The zero-point energy of springs on an infinite zigzag ladder

Each site has a position x and a momentum p = −i∂/∂x. H is the sum of h over all shifts of the site numbers by multiples of 2. Enclose the ground-state energy per cell, e₀, for
  (a) 2h = p₁² + p₂² + 3x₁² + 3x₂² + 2(x₁ − x₂)² + 2(x₁ − x₃)² + 3(x₂ − x₃)² + 3(x₂ − x₄)²
  (b) 2h = p₁² + p₂² + x₁² + x₂² + 4(x₁ − x₂)² + 4(x₁ − x₃)² + 4(x₂ − x₃)² + 4(x₂ − x₄)²
  (c) 2h = p₁² + p₂² + 2x₁² + 2x₂² + (x₁ − x₂)² + (x₁ − x₃)² + (x₂ − x₃)² + (x₂ − x₄)²

Bounds are rounded outwards (lower ones down, upper ones up), and the rounded matrix W has its diagonal lowered where the proof needs it. Percentages come from the rounded numbers as printed.

(a) The potential is xᵀKx/2, with K = {K₁₁ = 12, K₁₂ = −2, K₁₃ = −2, K₂₂ = 14, K₂₃ = −3, K₂₄ = −3}, symmetric and periodic, with traces taken per cell. Dropping the springs gives e₀ ≥ √3 ≥ 1.7320, and a product of Gaussians gives e₀ ≤ ½Σ√Kᵢᵢ = √3 + √14/2 ≤ 3.6029. The exact answer is ½ tr √K, so let W be a rounded, symmetric √K. With A = ∇ + Wx and R = K − W², 2H = A†·A + ΣWᵢᵢ + xᵀRx. If R is diagonally dominant then R ⪰ 0, and ½ tr W is a lower bound. The energy of the state exp(−xᵀWx/2) exceeds that by ¼ tr(RW⁻¹), which is at most (tr R)/(4w) if W ⪰ w > 0.

Keeping only the diagonal and the bonds, take W = {W₁₁ = 3.1, W₁₂ = −0.3, W₁₃ = −0.3, W₂₂ = 3.3, W₂₃ = −0.5, W₂₄ = −0.4}.
Then R = {R₁₁ = 1.87, R₁₂ = −0.43, R₁₃ = −0.29, R₁₄ = −0.21, R₁₅ = −0.09, R₂₂ = 2.45, R₂₃ = −0.01, R₂₄ = −0.51, R₂₅ = −0.35, R₂₆ = −0.16}, whose diagonal dominates by 0.11, 0.11. So e₀ ≥ 3.2. Gershgorin's discs give w = 1.7, and e₀ ≤ 3.2 + 4.32/(4·1.7) = 326/85 ≤ 3.8353, which does not improve on the earlier upper bound.

Take W = {W₁₁ = 3.2, W₁₂ = −0.35, W₁₃ = −0.35, W₁₄ = −0.05, W₂₂ = 3.45, W₂₃ = −0.45, W₂₄ = −0.45, W₂₅ = −0.05, W₂₆ = −0.05}.
Then R = {R₁₁ = 1.185, R₁₂ = −0.075, R₁₃ = 0.0425, R₁₄ = 0.03, R₁₅ = −0.1625, R₁₆ = −0.0575, R₁₇ = −0.0025, R₁₈ = −0.0025, R₂₂ = 1.3575, R₂₃ = −0.33, R₂₄ = −0.1375, R₂₅ = −0.045, R₂₆ = 0.1025, R₂₇ = −0.0625, R₂₈ = −0.0475, R₂₉ = −0.0025, R₂,₁₀ = −0.0025}, whose diagonal dominates by 0.165, 0.1725. So e₀ ≥ 3.325. Gershgorin's discs give w = 1.55, and e₀ ≤ 3.325 + 2.5425/(4·1.55) = 9263/2480 ≤ 3.7351, which does not improve on the earlier upper bound.

Hence 3.325 ≤ e₀ ≤ 3.6029, a gap of 15% of the upper bound on what the springs add (3.6029 − 1.732 = 1.8709). Numerically (uncertified) e₀ ≈ 3.5118, so the lower bound has 67% of the slack.

(b) Now K = {K₁₁ = 17, K₁₂ = −4, K₁₃ = −4, K₂₂ = 17, K₂₃ = −4, K₂₄ = −4}. Without springs, e₀ ≥ 1, and a product of Gaussians gives e₀ ≤ ½Σ√Kᵢᵢ = √17 ≤ 4.1232.

Keeping only the diagonal and the bonds, take W = {W₁₁ = 3.4, W₁₂ = −0.6, W₁₃ = −0.6, W₂₂ = 3.4, W₂₃ = −0.6, W₂₄ = −0.6}.
Then R = {R₁₁ = 4, R₁₂ = −0.64, R₁₃ = −0.28, R₁₄ = −0.72, R₁₅ = −0.36, R₂₂ = 4, R₂₃ = −0.64, R₂₄ = −0.28, R₂₅ = −0.72, R₂₆ = −0.36}, whose diagonal dominates by 0, 0. So e₀ ≥ 3.4. Gershgorin's discs give w = 1, and e₀ ≤ 3.4 + 8/(4·1) = 5.4, which does not improve on the earlier upper bound.

Keeping only the entries with |i − j| ≤ 6, take W = {W₁₁ = 3.62, W₁₂ = −0.62, W₁₃ = −0.58, W₁₄ = −0.1, W₁₅ = −0.06, W₁₆ = −0.04, W₁₇ = −0.02, W₂₂ = 3.62, W₂₃ = −0.62, W₂₄ = −0.58, W₂₅ = −0.1, W₂₆ = −0.06, W₂₇ = −0.04, W₂₈ = −0.02}.
Then R = {R₁₁ = 2.4228, R₁₂ = −0.3648, R₁₃ = −0.3892, R₁₄ = −0.12, R₁₅ = −0.0988, R₁₆ = 0.0744, R₁₇ = 0.0156, R₁₈ = −0.0832, R₁₉ = −0.0348, R₁,₁₀ = −0.0088, R₁,₁₁ = −0.004, R₁,₁₂ = −0.0016, R₁,₁₃ = −0.0004, R₂₂ = 2.4228, R₂₃ = −0.3648, R₂₄ = −0.3892, R₂₅ = −0.12, R₂₆ = −0.0988, R₂₇ = 0.0744, R₂₈ = 0.0156, R₂₉ = −0.0832, R₂,₁₀ = −0.0348, R₂,₁₁ = −0.0088, R₂,₁₂ = −0.004, R₂,₁₃ = −0.0016, R₂,₁₄ = −0.0004}, whose diagonal dominates by 0.0316, 0.0316. So e₀ ≥ 3.62. Gershgorin's discs give w = 0.78, and e₀ ≤ 3.62 + 4.8456/(4·0.78) = 269/52 ≤ 5.1731, which does not improve on the earlier upper bound.

Hence 3.62 ≤ e₀ ≤ 4.1232, a gap of 16% of the upper bound on what the springs add (4.1232 − 1 = 3.1232). Numerically e₀ ≈ 3.9388, so the lower bound has 63% of the slack.

(c) Now K = {K₁₁ = 6, K₁₂ = −1, K₁₃ = −1, K₂₂ = 6, K₂₃ = −1, K₂₄ = −1}. Without springs, e₀ ≥ √2 ≥ 1.4142, and a product of Gaussians gives e₀ ≤ ½Σ√Kᵢᵢ = √6 ≤ 2.4495.

Take W = {W₁₁ = 2.2, W₁₂ = −0.2, W₁₃ = −0.2, W₂₂ = 2.2, W₂₃ = −0.2, W₂₄ = −0.2}.
Then R = {R₁₁ = 1, R₁₂ = −0.2, R₁₃ = −0.16, R₁₄ = −0.08, R₁₅ = −0.04, R₂₂ = 1, R₂₃ = −0.2, R₂₄ = −0.16, R₂₅ = −0.08, R₂₆ = −0.04}, whose diagonal dominates by 0.04, 0.04. So e₀ ≥ 2.2. Gershgorin's discs give w = 1.4, and e₀ ≤ 2.2 + 2/(4·1.4) = 179/70 ≤ 2.5572, which does not improve on the earlier upper bound.

Take W = {W₁₁ = 2.34, W₁₂ = −0.24, W₁₃ = −0.22, W₁₄ = −0.02, W₁₅ = −0.02, W₂₂ = 2.34, W₂₃ = −0.24, W₂₄ = −0.22, W₂₅ = −0.02, W₂₆ = −0.02}.
Then R = {R₁₁ = 0.3108, R₁₂ = 0.008, R₁₃ = −0.0464, R₁₄ = −0.0216, R₁₅ = 0.0356, R₁₆ = −0.0184, R₁₇ = −0.0092, R₁₈ = −0.0008, R₁₉ = −0.0004, R₂₂ = 0.3108, R₂₃ = 0.008, R₂₄ = −0.0464, R₂₅ = −0.0216, R₂₆ = 0.0356, R₂₇ = −0.0184, R₂₈ = −0.0092, R₂₉ = −0.0008, R₂,₁₀ = −0.0004}, whose diagonal dominates by 0.03, 0.03. So e₀ ≥ 2.34. Gershgorin's discs give w = 1.34, and e₀ ≤ 2.34 + 0.6216/(4·1.34) = 3291/1340 ≤ 2.4560, which does not improve on the earlier upper bound.

Hence 2.34 ≤ e₀ ≤ 2.4495, a gap of 11% of the upper bound on what the springs add (2.4495 − 1.4142 = 1.0353). Numerically e₀ ≈ 2.4068, so the lower bound has 61% of the slack.